A ring of 26 squares around 1/3 of a flux quantum

· · · · A · · ·
· · · B C D E ·
F G H I ○ J K ·
L M ○ ○ ○ N O P
Q R S T U V · ·
W X Y Z · · · ·

A flux f = 1/3 threads the hole ○, and the lettered unit squares are field-free, with Neumann walls. Bound the lowest eigenvalue λ₁ of the continuum magnetic Laplacian.

Bounds, including those on the difference between two levels, are rounded outwards (lower ones down, upper ones up). Gaps and that difference come from the printed bounds.

For an upper bound, let ψ have constant modulus, and let its phase change only across the strips from the hole to the outside: H and U of length 1; AC, BI, JK, LM, SY and TZ of length 2; NOP of length 3; FGHI of length 4. They cross at right angles in H and I, and add like resistors, to Σ1/length = 67/12, so λ₁ ≤ (2π/3)²/(26×67/12) ≤ 0.0303.

From below, split ψ into its means on the squares and a remainder, which costs at least π². That gives 1/λ₁ ≤ 1/a + 1/π², where a is the lowest level of the squares' graph Laplacian, with the phase 2π/3 on RS and XY. Less 0.0138, that matrix has these Gaussian pivots:

square | neighbours | diagonal | pivot
A | C | 0.9862 | 0.986
B | C I | 1.9862 | 1.986
C | A B D | 2.9862 | 1.469
D | C E J | 2.9862 | 2.305
E | D K | 1.9862 | 1.552
F | G L | 1.9862 | 1.986
G | F H M | 2.9862 | 2.483
H | G I | 1.9862 | 1.583
I | B H | 1.9862 | 0.613
J | D K N | 2.9862 | 2.372
K | E J O | 2.9862 | 1.605
L | F M Q | 2.9862 | 2.326
M | G L R | 2.9862 | 1.630
N | J O V | 2.9862 | 2.371
O | K N P | 2.9862 | 1.594
P | O | 0.9862 | 0.359
Q | L R W | 2.9862 | 2.355
R | M Q S X | 3.9862 | 2.586
S | R T Y | 2.9862 | 2.599
T | S U Z | 2.9862 | 2.602
U | T V | 1.9862 | 1.602
V | N U | 1.9862 | 0.378
W | Q X | 1.9862 | 1.402
X | R W Y | 2.9862 | 1.376
Y | S X Z | 2.9862 | 1.329
Z | T Y | 1.9862 | 0.0013

All 26 are positive, so a > 0.0138 and λ₁ ≥ 0.0137. On Crouzeix–Raviart triangles of diameter h:

h | edges | Liu's bound | linear Ritz | gap/Ritz | time
1 | 175 | 0.0155 | 0.0200 | 23% | 20 ms
1/2 | 662 | 0.0166 | 0.0184 | 9.8% | 40 ms
1/4 | 2572 | 0.01711 | 0.01783 | 4.0% | 60 ms
1/8 | 10136 | 0.01731 | 0.01760 | 1.6% | 0.3 s

Given Liu's bound on a higher level, Lehmann–Goerisch with quartic elements encloses two.

f | graph bound | given | λ₁ | λ₂ | strips' bound
1/16 | 0.000498 | λ₃ ≥ 0.239 | 0.0006259 to 0.0006260 | 0.1073 to 0.1075 | 3π²/27872 ≤ 0.00107
1/8 | 0.00198 | λ₃ ≥ 0.247 | 0.002498 to 0.002500 | 0.1009 to 0.1010 | 3π²/6968 ≤ 0.00425
1/4 | 0.00788 | λ₃ ≥ 0.274 | 0.009915 to 0.009917 | 0.08138 to 0.08139 | 3π²/1742 ≤ 0.0170
1/3 | 0.0137 | λ₃ ≥ 0.295 | 0.01745 to 0.01746 | 0.06681 to 0.06682 | 8π²/2613 ≤ 0.0303
3/8 | 0.0172 | λ₃ ≥ 0.305 | 0.02192 to 0.02193 | 0.05969 to 0.05970 | 27π²/6968 ≤ 0.0383
7/16 | 0.0228 | λ₃ ≥ 0.317 | 0.02924 to 0.02925 | 0.04974 to 0.04975 | 147π²/27872 ≤ 0.0521
1/2 | 0.0266 | λ₃ ≥ 0.322 | 0.03463 to 0.03464 | 0.04345 to 0.04346 | 6π²/871 ≤ 0.0680

At f = 1/2 they avoid crossing by 0.00881 to 0.00883, and the lower quartic state has these probabilities, in percent and uncertified:

   ·    ·    ·    · <0.1    ·    ·    ·
   ·    ·    ·  0.3  0.1  0.5  0.9    ·
 5.7  4.7  2.5  1.0    ○  1.2  1.3    ·
 6.3  5.9    ○    ○    ○  2.2  1.9  1.9
 7.0  6.9  6.9  6.2  4.7  3.4    ·    ·
 7.4  7.3  7.1  6.7    ·    ·    ·    ·